Cutting a 16-site piece of the square lattice into fragments: lower bounds in the Hubbard model

The sites, with one orbital each, lie on a square grid:

 1   2
 3   4   5   6   7   8
 9  10  11  12  13  14
                15  16

The 22 nearest-neighbour bonds are 1–2, 3–4–5–6–7–8, 9–10–11–12–13–14, 15–16, 1–3, 2–4, 3–9, 4–10, 5–11, 6–12, 7–13, 8–14, 13–15 and 14–16. The Hamiltonian is H = −t Σ hᵢⱼ + U Σ nᵢ↑nᵢ↓, where hᵢⱼ = Σσ (c†ᵢσ cⱼσ + h.c.) hops along a bond. Here t = 1 and U = 8, so energies are in units of t.

We bound E₀, the lowest energy of this finite lattice model with 16 electrons, using interacting pieces of at most six sites.

Bounds are rounded outwards (lower ones down, upper ones up, after a tiny safety margin that can shift even round values), unless marked “about”. Gaps and percentages come from the printed numbers.

From above, the best determinant found, which breaks spin symmetry with |n↑ − n↓| up to 0.94, gives −5.245 and a matrix-product state of bond dimension 200 gives E₀ ≤ −6.417, with a hopping energy of −11.7. For a lower bound, put xᵢ = nᵢ − 1 and qᵢ = xᵢ²/2. Since Σxᵢ = 0, the on-site terms equal 8Σqᵢ. If H is cut into pieces, E₀ is at least the sum of their lowest eigenvalues, each taken over all electron numbers N and spins S (Anderson's bound).

Start with the bonds. Each term is shared equally among those of the 22 pieces that contain it. Like pieces share a row.

piece | how many | N, S | energy ≥
−h₁₂ + 4(q₁ + q₂) | 2 | 2, 0 | −0.8285
−h₁₃ + 4q₁ + (8/3)q₃ | 6 | 2, 0 | −0.9368
−h₂₄ + 4q₂ + 2q₄ | 2 | 2, 0 | −1.0001
−h₃₄ + (8/3)q₃ + 2q₄ | 6 | 2, 0 | −1.1488
−h₅₆ + (8/3)(q₅ + q₆) | 6 | 2, 0 | −1.0704

So E₀ ≥ −2×0.8285 − 6×0.9368 − 2×1.0001 − 6×1.1488 − 6×1.0704 = −22.5932. The pieces' ground states disagree: ⟨q₃⟩ is 0.090 in {1, 3} but 0.124 in {3, 4} (the symmetry-averaged trial state has 0.043). Moving a little of a term to the piece where it contributes the higher energy raises the sum.

The next table tunes the shares, then adds a free-electron piece that spans the whole graph (its minimum is −Σ|one-electron levels|), and then lets overlapping pieces trade terms Sᵢ·Sⱼ, xᵢxⱼ and longer hops that cancel in the sum.

pieces | how many | sites in each | equal | tuned | free piece | trades | gap/hopping energy | seconds
bonds | 22 | 2 | −22.60 | −22.41 | −16.90 | −16.90 | 90% | 1.1
stars (a site and its neighbours) | 16 | 3–5 | −11.80 | −8.89 | −8.89 | −8.77 | 20% | 2.2
connected triples | 42 | 3 | −14.29 | −12.14 | −12.04 | −12.02 | 48% | 2.6
squares | 7 | 4 | −10.69 | −10.15 | −10.15 | −10.07 | 31% | 0.8
connected sets of four | 75 | 4 | −13.36 | −8.78 | −8.78 | −8.26 | 16% | 43
fused squares (joined in pairs where they share a bond) | 6 | 6 | −8.53 | −7.53 | −7.53 | −7.41 | 8.5% | 9.2

For the fused squares, the three steps remove 47%, 0% and 6% of the equal shares' gap. Without the free piece, the tuned bonds do worse than simply dropping U, which gives about −21.91.

Here is a whole certificate on the fused squares, with the shares from the column “tuned” rounded. Copies are images under the twofold symmetry of H. A piece's slack is its mean in the symmetry-averaged trial state less its bound.

piece | copies | N, S | energy ≥ | slack
−(h₁₂ + h₁₃ + h₂₄) − 0.85h₃₄ − 0.7h₃₉ − 0.25(h₄,₁₀ + h₉,₁₀) + 8(q₁ + q₂) + 7.6q₃ + 3.8q₄ + 3.4q₉ − 0.2q₁₀ | 2 | 6, 0 | −1.732 | 0.152
−0.15(h₃₄ + h₄₅) − 0.3h₃₉ − 0.5(h₄,₁₀ + h₁₀,₁₁) − 0.05h₅,₁₁ − 0.75h₉,₁₀ + 0.4q₃ + 1.75q₄ − 0.1q₅ + 4.6q₉ + 7.05q₁₀ + 0.5q₁₁ | 2 | 6, 0 | −0.807 | 0.129
−0.85h₄₅ − 0.25h₄,₁₀ − 0.6h₅₆ − 0.9h₅,₁₁ − 0.05h₆,₁₂ − 0.5h₁₀,₁₁ − 0.4h₁₁,₁₂ + 2.45q₄ + 8.3q₅ + 0.65q₆ + 1.15q₁₀ + 6.85q₁₁ − 0.2q₁₂ | 2 | 5, 1/2 or 7, 1/2 | −1.231 | 0.280

So E₀ ≥ −2×1.732 − 2×0.807 − 2×1.231 = −7.540. The slacks of all copies add up to 1.122, which is this certificate's gap up to rounding, and 50% of that lies in the piece on {4, 5, 6, 10, 11, 12} and its image. The best entry in the table of all the cuts gives −7.41 ≤ E₀ ≤ −6.417.